Four particles on a line with contact forces, of masses 2, 1, 2 and ∞

In the 1D continuum (ħ = 1), four particles with masses 2, 1, 2 and ∞ have
H = p₁²/4 + p₂²/2 + p₃²/4 − 3δ(x₁₂) − 3δ(x₁₃) + δ(x₁₄) + δ(x₂₃) − 2δ(x₃₄).
E is the bottom of the spectrum, with particle 4 fixed, with no exchange symmetry imposed. Here xᵢⱼ = xᵢ − xⱼ.

Final and intermediate bounds are rounded outwards (lower ones down, upper ones up). Percentage gaps come from the printed bounds.

1. Pairs. If the momentum k is conjugate to a separation x, the lowest level of ak² − gδ(x) is −g²/(4a). A sum of such terms is at least the sum of their minima, and repulsions can be dropped. If each particle splits its kinetic energy equally among its attractive pairs, they get a = 5/8, 1/4, 1/8, and E ≥ −(9/(5/8) + 9/(1/4) + 4/(1/8))/4 = −20.6.

2. Local energy. The kinks of ψ = exp(−(1/3)(6|x₁₂| + 9|x₁₃| − 6|x₁₄| − 2|x₂₃| + 12|x₃₄|)) cancel every δ. With the particles in a given order, ψ decays along each gap at a rate that sums the coefficients across it. Let Q = Σ (change of rate at a particle)²/(its mass). With rates in units of 1/3, Hψ/ψ = −(1/18)Q. Up to symmetry the orders are
1234: rates 9, 1, 6; Q = 9²/2 + 8² + 5²/2 = 117
1243: rates 9, 1, 19; Q = 9²/2 + 8² + 19²/2 = 285
1324: rates 9, 10, 6; Q = 9²/2 + 1²/2 + 4² = 57
1342: rates 9, 10, 4; Q = 9²/2 + 1²/2 + 4² = 57
1423: rates 9, 27, 19; Q = 9²/2 + 8² + 19²/2 = 285
1432: rates 9, 27, 4; Q = 9²/2 + 23²/2 + 4² = 321
2134: rates 4, 1, 6; Q = 4² + 3²/2 + 5²/2 = 33
2143: rates 4, 1, 19; Q = 4² + 3²/2 + 19²/2 = 201
2314: rates 4, 27, 6; Q = 4² + 23²/2 + 21²/2 = 501
2413: rates 4, 10, 19; Q = 4² + 9²/2 + 19²/2 = 237
3124: rates 19, 10, 6; Q = 19²/2 + 9²/2 + 4² = 237
3214: rates 19, 27, 6; Q = 19²/2 + 8² + 21²/2 = 465
By Barta's inequality the worst order, 2314, gives E ≥ −(1/18)·501 = −167/6 ≥ −27.834.

3. The same ψ as a trial state. An order's weight is its relative multiplicity (1 unless marked) over the product of its rates:
Σ weights = 1/54 + 1/171 + 1/540 + 1/360 + 1/4617 + 1/972 + 1/24 + 1/76 + 1/648 + 1/760 + 1/1140 + 1/3078 = 823/9234 ≤ 0.089128,
Σ weights·Q = 117/54 + 285/171 + 57/540 + 57/360 + 285/4617 + 321/972 + 33/24 + 201/76 + 501/648 + 237/760 + 237/1140 + 465/3078 ≥ 9.9528,
so E ≤ −(1/18)·9.9528/0.089128 ≤ −6.203.

Result: −20.6 ≤ E ≤ −6.203. Relative to the trial state's total binding, 6.203, the gaps are 232% (equal shares) and 349% (local energy). Orders equivalent to 2314 hold 1.7% of ψ², and those equivalent to 2134, with the largest weight, hold 46.7%.

The same argument bounds each pair of fragments. Their largest Q (0 for one without attraction) add up to one of these values, each shown for one split:
234 and 1: 2² + 14²/2 = 102
134 and 2: 21²/2 + 15²/2 = 333
124 and 3: 6² + 12²/2 = 108
123 and 4: 15²/2 + 8² + 7²/2 = 201
34 and 12: 12²/2 + 6²/2 + 6² = 126
24 and 13: 9²/2 + 9²/2 = 81
23 and 14: 0
So the break-up threshold is at least −(1/18)·333 = −18.5, which is too low for −6.203 to prove binding.

Second case. Four particles with masses 2, 1, 2 and ∞ have
H = p₁²/4 + p₂²/2 + p₃²/4 − 2δ(x₁₃) − 6δ(x₂₃) − δ(x₂₄) − δ(x₃₄).

1. Pairs. If each particle splits its kinetic energy equally among its attractive pairs, they get a = 1/3, 1/3, 1/4, 1/12, and E ≥ −(4/(1/3) + 36/(1/3) + 1/(1/4) + 1/(1/12))/4 = −34.

2. Local energy. The kinks of ψ = exp(−(2|x₁₃| + 4|x₂₃| + |x₂₄| + 2|x₃₄|)) cancel every δ. With rates in units of 1, Hψ/ψ = −(1/2)Q. Up to symmetry the orders are
1234: rates 2, 7, 3; Q = 2²/2 + 5² + 4²/2 = 35
1243: rates 2, 7, 8; Q = 2²/2 + 5² + 8²/2 = 59
1324: rates 2, 6, 3; Q = 2²/2 + 4²/2 + 3² = 19
1342: rates 2, 6, 5; Q = 2²/2 + 4²/2 + 5² = 35
1423: rates 2, 5, 8; Q = 2²/2 + 3² + 8²/2 = 43
1432: rates 2, 5, 5; Q = 2²/2 + 5² = 27
2134: rates 5, 7, 3; Q = 5² + 2²/2 + 4²/2 = 35
2143: rates 5, 7, 8; Q = 5² + 2²/2 + 8²/2 = 59
2314: rates 5, 5, 3; Q = 5² + 2²/2 = 27
2413: rates 5, 6, 8; Q = 5² + 2²/2 + 8²/2 = 59
3124: rates 8, 6, 3; Q = 8²/2 + 2²/2 + 3² = 43
3214: rates 8, 5, 3; Q = 8²/2 + 3² + 2²/2 = 43
By Barta's inequality a worst order, 1243, gives E ≥ −(1/2)·59 = −29.5.

3. The same ψ as a trial state.
Σ weights = 1/42 + 1/112 + 1/36 + 1/60 + 1/80 + 1/50 + 1/105 + 1/280 + 1/75 + 1/240 + 1/144 + 1/120 = 7/45 ≤ 0.15556,
Σ weights·Q = 35/42 + 59/112 + 19/36 + 35/60 + 43/80 + 27/50 + 35/105 + 59/280 + 27/75 + 59/240 + 43/144 + 43/120 = 241/45 ≥ 5.3555,
so E ≤ −(1/2)·5.3555/0.15556 ≤ −17.21.

Result: −29.5 ≤ E ≤ −17.21. Relative to the trial state's total binding, 17.21, the gaps are 97.6% (equal shares) and 71.4% (local energy). Orders equivalent to 1243 hold 5.7% of ψ², and those equivalent to 1324, with the largest weight, hold 17.9%.

The same argument bounds each pair of fragments. Their largest Q add up to one of these values, each shown for one split:
234 and 1: 5² + 6²/2 = 43
134 and 2: 2²/2 + 4²/2 = 10
124 and 3: 1² = 1
123 and 4: 2²/2 + 4² + 6²/2 = 36
34 and 12: 2²/2 = 2
24 and 13: 1² + 2²/2 + 2²/2 = 5
23 and 14: 4² + 4²/2 = 24
So the break-up threshold is at least −(1/2)·43 = −21.5, which is too low for −17.21 to prove binding.

Third case. Four particles with masses 2, 2, 1 and ∞ have
H = p₁²/4 + p₂²/4 + p₃²/2 − 6δ(x₁₂) − 2δ(x₁₃) + δ(x₁₄) − 4δ(x₂₃) − 2δ(x₂₄) − 2δ(x₃₄).

1. Pairs. If each particle splits its kinetic energy equally among its attractive pairs, they get a = 5/24, 7/24, 1/4, 1/12, 1/6, and E ≥ −(36/(5/24) + 4/(7/24) + 16/(1/4) + 4/(1/12) + 4/(1/6))/4 = −2822/35 ≥ −80.63.

2. Local energy. The kinks of ψ = exp(−(2/3)(9|x₁₂| + 2|x₁₃| − 3|x₁₄| + 4|x₂₃| + 6|x₂₄| + 3|x₃₄|)) cancel every δ. With rates in units of 2/3, Hψ/ψ = −(2/9)Q. Up to symmetry the orders are
1234: rates 8, 9, 6; Q = 8²/2 + 1²/2 + 3² = 83/2
1243: rates 8, 9, 9; Q = 8²/2 + 1²/2 + 9² = 227/2
1324: rates 8, 13, 6; Q = 8²/2 + 5² + 7²/2 = 163/2
1342: rates 8, 13, 19; Q = 8²/2 + 5² + 19²/2 = 475/2
1423: rates 8, 20, 9; Q = 8²/2 + 11²/2 + 9² = 347/2
1432: rates 8, 20, 19; Q = 8²/2 + 1² + 19²/2 = 427/2
2134: rates 19, 9, 6; Q = 19²/2 + 10²/2 + 3² = 479/2
2143: rates 19, 9, 9; Q = 19²/2 + 10²/2 + 9² = 623/2
2314: rates 19, 20, 6; Q = 19²/2 + 1² + 14²/2 = 559/2
2413: rates 19, 13, 9; Q = 19²/2 + 4²/2 + 9² = 539/2
3124: rates 9, 13, 6; Q = 9² + 4²/2 + 7²/2 = 227/2
3214: rates 9, 20, 6; Q = 9² + 11²/2 + 14²/2 = 479/2
By Barta's inequality the worst order, 2143, gives E ≥ −(2/9)·(623/2) = −623/9 ≥ −69.23.

3. The same ψ as a trial state.
Σ weights = 1/432 + 1/648 + 1/624 + 1/1976 + 1/1440 + 1/3040 + 1/1026 + 1/1539 + 1/2280 + 1/2223 + 1/702 + 1/1080 = 527/44460 ≤ 0.011854,
Σ weights·Q = (83/2)/432 + (227/2)/648 + (163/2)/624 + (475/2)/1976 + (347/2)/1440 + (427/2)/3040 + (479/2)/1026 + (623/2)/1539 + (559/2)/2280 + (539/2)/2223 + (227/2)/702 + (479/2)/1080 ≥ 1.7758,
so E ≤ −(2/9)·1.7758/0.011854 ≤ −33.29.

Result: −69.23 ≤ E ≤ −33.29. Relative to the trial state's total binding, 33.29, the gaps are 142% (equal shares) and 108% (local energy). Orders equivalent to 2143 hold 5.5% of ψ², and those equivalent to 1234, with the largest weight, hold 19.5%.

The same argument bounds each pair of fragments. Their largest Q (0 for one without attraction) add up to one of these values, each shown for one split:
234 and 1: 10²/2 + 7² = 99
134 and 2: 5² + 5²/2 = 75/2
124 and 3: 15²/2 + 12²/2 = 369/2
123 and 4: 11²/2 + 2² + 13²/2 = 149
34 and 12: 3² + 9²/2 + 9²/2 = 90
24 and 13: 6²/2 + 2²/2 + 2² = 24
So the break-up threshold is at least −(2/9)·(369/2) = −41, which is too low for −33.29 to prove binding.